Energy bounds for the spin-½ Heisenberg chain with bonds from the substitution A → AB, B → BBBA

An infinite chain has spins Sₙ of length ½ (ħ = 1). A bond of type A adds Sₙ·Sₙ₊₁ to H, and one of type B adds 0.25 Sₙ·Sₙ₊₁. The letters are those of the infinite word that A → AB, B → BBBA generates. Bound the ground-state energy per site, e.

Bounds are rounded outwards (lower ones down, upper ones up). Gaps come from the printed bounds.

The word begins ABBBBABBBABBBABBBAABBBBA. The letter counts transform by [[1, 1], [1, 3]], with leading eigenvalue 2 + √2, so A and B have frequencies (2 − √2)/2 and √2/2. Counting longer words in the substituted ones gives theirs likewise. Share each term equally among the windows of three spins that hold it. H is the sum of the windows' operators, so e is at least the mean of their lowest levels.

bonds | frequency | operator | lowest level
AA | (8 − 5√2)/14 | 0.5 S₁·S₂ + 0.5 S₂·S₃ | −0.5
AB | (3 − √2)/7 | 0.5 S₁·S₂ + 0.125 S₂·S₃ | −(5 + 2√13)/32 ≈ −0.3816
BA | (3 − √2)/7 | 0.125 S₁·S₂ + 0.5 S₂·S₃ | −(5 + 2√13)/32 ≈ −0.3816
BB | (−6 + 9√2)/14 | 0.125 S₁·S₂ + 0.125 S₂·S₃ | −0.125

So e ≥ −0.2662.

On four spins equal shares give −0.2709. Shares may depend on the word, if they still add up along the chain. These optimized and rounded ones do better:

bonds | frequency | operator | lowest level
AAB | (8 − 5√2)/14 | 0.4 S₁·S₂ + 0.6 S₂·S₃ + 0.15 S₃·S₄ | −(23 + 2√133)/80 ≈ −0.5758
ABA | (13 − 9√2)/14 | −0.05 S₂·S₃ | −0.0125
ABB | (−1 + √2)/2 | 0.05 S₂·S₃ + 0.05 S₃·S₄ | −0.05
BAA | (8 − 5√2)/14 | 0.15 S₁·S₂ + 0.6 S₂·S₃ + 0.4 S₃·S₄ | −(23 + 2√133)/80 ≈ −0.5758
BAB | (−2 + 3√2)/14 | 0.15 S₁·S₂ + S₂·S₃ + 0.15 S₃·S₄ | −(13 + 2√79)/40 ≈ −0.7694
BBA | (−1 + √2)/2 | 0.05 S₁·S₂ + 0.05 S₂·S₃ | −0.05
BBB | (1 + 2√2)/14 | 0.05 S₁·S₂ + 0.15 S₂·S₃ + 0.05 S₃·S₄ | −(5 + 2√7)/80 ≈ −0.1286

So e ≥ −0.2558.

On five spins equal shares give −0.2553. These optimized and rounded ones do better:

bonds | frequency | operator | lowest level
AABA | (13 − 9√2)/14 | 0.45 S₁·S₂ + 0.55 S₂·S₃ + 0.1 S₃·S₄ + 0.1 S₄·S₅ | −0.5888
AABB | (−5 + 4√2)/14 | 0.45 S₁·S₂ + 0.55 S₂·S₃ + 0.25 S₃·S₄ + 0.1 S₄·S₅ | −0.6466
ABAB | (13 − 9√2)/14 | 0.3 S₃·S₄ + 0.1 S₄·S₅ | −(2 + √7)/20 ≈ −0.2323
ABBB | (−1 + √2)/2 | 0 | 0
BAAB | (8 − 5√2)/14 | 0 | 0
BABB | (−2 + 3√2)/14 | 0.15 S₁·S₂ + 0.6 S₂·S₃ + 0.15 S₃·S₄ + 0.1 S₄·S₅ | −0.5408
BBAA | (8 − 5√2)/14 | 0.15 S₁·S₂ + 0.25 S₂·S₃ + 0.55 S₃·S₄ + 0.45 S₄·S₅ | −0.6666
BBAB | (−15 + 12√2)/14 | 0.15 S₁·S₂ + 0.1 S₂·S₃ + 0.4 S₃·S₄ + 0.1 S₄·S₅ | −0.4218
BBBA | (−1 + √2)/2 | 0 | 0
BBBB | (8 − 5√2)/14 | 0.15 S₂·S₃ + 0.1 S₃·S₄ | −(5 + 2√7)/80 ≈ −0.1286

So e ≥ −0.2451.

From above, cut the chain into blocks in symmetrized ground states, so that cut bonds average to zero. For example, open blocks have ground energies −0.750 for A, −0.188 for B, −1.135 for AAB, −1.506 for ABA, −0.948 for ABB, −0.808 for BAB and −0.404 for BBB. Optimized cuts give e ≤ −0.217 for blocks of up to 2 spins, −0.2343 for 4, −0.2370 for 6, −0.2379 for 8, −0.2384 for 10, −0.2388 for 12 and −0.2390 for 14. With up to six, the main blocks are AABBB (28% of the spins), BBABB (25%) and ABBBA (22%). After 5 substitutions A and B become blocks of 232 and 560 spins that tile the chain with the frequencies of A and B. On them, matrix-product states of bond dimension 16 have energies of at most −55.76 and −133.82, so the mean energy over the mean length gives e ≤ −0.2391.

In the optimized lower bounds below, each window may pass to the next any operator on their common spins, which can beat the shares printed above. A gap is the distance to −0.2391, as a fraction of |e| ≈ 0.2391.

spins | words | equal shares | gap | optimized | gap | time
3 | 4 | −0.2662 | 11% | −0.2662 | 11% | 0.1 s
4 | 7 | −0.2709 | 13% | −0.255 | 6.6% | 0.3 s
5 | 10 | −0.2553 | 6.8% | −0.2446 | 2.3% | 0.6 s
6 | 13 | −0.257 | 7.5% | −0.2442 | 2.1% | 1 s
7 | 17 | −0.251 | 5.0% | −0.2411 | 0.84% | 2 s
8 | 20 | −0.252 | 5.4% | −0.2409 | 0.75% | 23 s

Hence −0.2409 ≤ e ≤ −0.2391. The lower bound comes from the optimized windows of eight spins in this table, by a separate certificate that is not printed.